Two coupled potential curves

(a) A particle on the line with two internal states has H = −d²/dx² + [[V₁, C], [C, V₂]] (ħ²/2m = 1), with V₁ = x² + x, V₂ = x² − 4x + 2 and C = 2. Enclose its lowest energy E₀.
(b) As in (a), with C = 3.

Bounds are rounded outwards (lower ones down, upper ones up). Gaps and percentages come from the rounded numbers as printed.

(a) Each channel obeys −d²/dx² ≥ W′ − W² with a W of its own. So with Uᵢ = Vᵢ + Wᵢ′ − Wᵢ², H ≥ E if U₁ > E and (U₁ − E)(U₂ − E) ≥ C² everywhere.

The uncoupled oscillators' W₁ = x + 1/2 and W₂ = x − 2 give the constants 3/4 and −1, so E₀ ≥ −1/8 − √((7/8)² + 4) = −1/8 − √305/8 > −2.309.

Take W₁ = W₂ = x/2 − 3/4, and E = −13/6. Then
  U₁ − E = 3x²/4 + 7x/4 + 101/48 = (3/4)(x + 7/6)² + 13/12
  U₂ − E = 3x²/4 − 13x/4 + 197/48
  (U₁ − E)(U₂ − E) − C² = 9x⁴/16 − 9x³/8 − 33x²/32 + 11x/32 + 10681/2304 = (9/16)(x² − x − 5/3)² + (9/32)(x − 49/18)² + 2279/2304
so E₀ ≥ −13/6 > −2.167.

Take W₁ = x/2 − 3/10 and W₂ = 9x/10 − 8/5, and E = −27/16. Then
  U₁ − E = 3x²/4 + 13x/10 + 839/400 = (3/4)(x + 13/15)² + 1841/1200
  U₂ − E = 19x²/100 − 28x/25 + 811/400
  (U₁ − E)(U₂ − E) − C² = 57x⁴/400 − 593x³/1000 + 9263x²/20000 + 5731x/20000 + 40429/160000 = (57/400)(x² − 593x/285 − 11/20)² + (847/285000)(x − 513/77)² + 4349/56000
so E₀ ≥ −27/16 > −1.688.

Upper bound. Put exp(−a(x − bᵢ)²/2) in channel i, with overlap exp(−a(b₁ − b₂)²/4). For a = 4/5, b₁ = 1 and b₂ = 9/5, the channels' energies are 2/5 + 5/8 + 2 = 121/40 and 2/5 + 5/8 − 49/25 = −187/200, and their coupling is 2e^(−16/125). So E₀ ≤ 209/200 − √((99/50)² + 4e^(−32/125)) < −1.603.

So −1.688 ≤ E₀ ≤ −1.603, a gap of 9.7% of the height above the lower adiabatic curve's minimum (0.877). Numerically (uncertified) E₀ ≈ −1.6155. On the same scale the lower bounds −2.309, −2.167 and −1.688 miss it by 79%, 63% and 8.3%, and the upper by 1.4%.

(b) The uncoupled oscillators' W₁ = x + 1/2 and W₂ = x − 2 give the constants 3/4 and −1, so E₀ ≥ −1/8 − √((7/8)² + 9) = −13/4 = −3.25.

Take W₁ = W₂ = x/2 − 3/4, and E = −8/3. Then
  U₁ − E = 3x²/4 + 7x/4 + 125/48 = (3/4)(x + 7/6)² + 19/12
  U₂ − E = 3x²/4 − 13x/4 + 221/48
  (U₁ − E)(U₂ − E) − C² = 9x⁴/16 − 9x³/8 − 9x²/32 − 13x/32 + 6889/2304 = (9/16)(x² − x − 1)² + (9/32)(x − 49/18)² + 791/2304
so E₀ ≥ −8/3 > −2.667.

For a = 3/4, b₁ = 3/4 and b₂ = 3/2, the channels' energies are 3/8 + 2/3 + 21/16 = 113/48 and 3/8 + 2/3 − 7/4 = −17/24, and their coupling is 3e^(−27/256). So E₀ ≤ 79/96 − √((49/32)² + 9e^(−27/128)) < −2.280.

So −2.667 ≤ E₀ ≤ −2.280, a gap of 49% of the height above the lower adiabatic curve's minimum (0.790). Numerically (uncertified) E₀ ≈ −2.2940. On the same scale the lower bounds −3.250 and −2.667 miss it by 121% and 47%, and the upper by 1.8%.